The Ga–Ga spin correlation in Ga₂ from density matrices under an energy cap

Ga₂ has a bond of 3.05 Å along z. Ĥ is the Coulomb Hamiltonian of 6 electrons (56 more are frozen) in 8 orbitals: 7σg² 7σu² 8σg² of Hartree–Fock (RHF) in cc-pVTZ, and the 5 virtual combinations closest to the STO-3G space. Its rounded integrals define a finite-basis problem, not the continuum one. Energies are in mEh, with totals counted from E(RHF) = −3846.527 Eh. The Fock levels are 7σg −473, 7σu −381, 8σg −187, 4πu 101, 4πg 154 and 8σu 240. Percentages are uncertified weights of vectors in excitations i → a of the RHF determinant (only the largest are listed).

ψ is the lowest of 176 ¹Ag states (in D₂h), and A is the Ga–Ga spin correlation, the scalar product of the valence spins on the two atoms. Operators are projected on these states. Atomic orbitals are the valence STO-3G functions, projected on the active orbitals and Löwdin-orthogonalized. Enclose ⟨A⟩ in ψ by semidefinite programs over the 202 elements of the one- and two-electron density matrices, given the electron number N, the spin S and an upper bound U on the energy. Bounds are rounded outwards. Widths are taken from the printed bounds; other table entries, intermediate steps and diagnostics use unrounded values.

On the ¹Ag states, verified factorizations give A₋ = −3.75 ≤ A ≤ A₊ = 0. Every state has ⟨O†O⟩ ≥ 0 for O ~ aa (D), a†a† (Q) and a†a (G), and ⟨O†O + OO†⟩ ≥ 0 for aaa (T1) and a†aa (T2). For O ~ a†a that keep its spin and spatial symmetry, the eigenstate ψ also obeys 2 Brillouin equations ⟨[Ĥ, O]⟩ = 0 (B) and, being the lowest, stability, ⟨[O†, [Ĥ, O]]⟩ ≥ 0 (St). So ⟨A⟩ lies between the extremes of A over all density matrices that pass these tests and have ⟨Ĥ⟩ ≤ U; no gap is needed. With U = −55.85, from full CI, verified dual solutions give these intervals, whose widths are in units of 0.0944, the distance from RHF's −0.3750 to the uncertified true −0.4694:
conditions | largest block | seconds | energy ≥ | ⟨A⟩ | width
D and occupations ≤ 2 | 10 | 0.27 | −1104 | [−4.10, 2.26] | 67
DQ | 10 | 0.33 | −633 | [−3.32, 2.01] | 56
DQG | 12 | 0.64 | −66 | [−0.85, −0.36] | 5.2
DQG + B | 12 | 0.63 | −66 | [−0.85, −0.36] | 5.2
DQG + T1 + T2 | 80 | 12 | −56.10 | [−0.489, −0.454] | 0.37
DQG + T1 + T2 + B | 80 | 13 | −56.10 | [−0.489, −0.454] | 0.37

B removes under 3% of the DQG width. It cannot raise the energy bound, since the relaxed set is closed under orbital rotations. T1 and T2 take the distance from that bound to U from 10.15 to 0.25, for which a square-root law predicts a width of 0.49×√(0.25/10.15) ≈ 0.077; it is 0.035. Keeping occupations between 0 and 2, DQG + B gives [−2.24, −0.29] without D, [−0.90, −0.27] without Q and [−3.32, 2.00] without G.

On states of this N and S, with the squares O†O sorted by O's spin, the DQG certificates read, with rounded multipliers, A + 0.85 ⪰ 0.0157(U − Ĥ) + squares, whose mean in ψ includes 47% from singlet G, 30% from singlet D and 11% from singlet Q; and −0.36 − A ⪰ 0.00753(U − Ĥ) + squares, whose mean in ψ includes 45% from singlet G, 20% from singlet Q and 19% from triplet G. DQG's extreme one-electron density matrices (uncertified) differ most in:
element | at the minimum | in ψ | at the maximum
8σg | 1.617 | 1.949 | 1.874
4πu (one orbital) | 0.197 | 0.039 | 0.085
7σu | 1.827 | 1.922 | 1.909
8σu | 0.087 | 0.039 | 0.029
The minimum has |⟨[Ĥ, O]⟩| = 9.1 for the rotation of 7σg into 8σg, and a violated doublet T2 condition, led by a†(7σg) a(7σg) a(7σu). The maximum has |⟨[Ĥ, O]⟩| = 3.8 for the rotation of 7σu into 8σu, and a violated doublet T2 condition, led by a†(7σu) a(8σg) a(7σg).

Looser caps give these intervals, beside the extremes over genuine states under the same cap:
cap U | all ¹Ag states (uncertified) | DQG | DQG + B | DQG + B + St
none | – | [−4.51, A₊] | [−4.50, A₊] | [−4.50, A₊]
0 (RHF) | [−0.99, −0.23] | [−1.48, −0.15] | [−1.46, −0.15] | [−1.46, −0.15]
−52.8 (CISD) | [−0.52, −0.41] | [−0.90, −0.34] | [−0.89, −0.34] | [−0.89, −0.34]
−55.85 (full CI) | [−0.4728, −0.4660] | [−0.85, −0.36] | [−0.85, −0.36] | [−0.85, −0.36]

The RHF value, −0.375, is first excluded by DQG + T1 + T2, and that proves that correlation in this space lowers ⟨A⟩ by 0.079 to 0.114. ⟨A⟩ is negative, as DQG is the first to prove.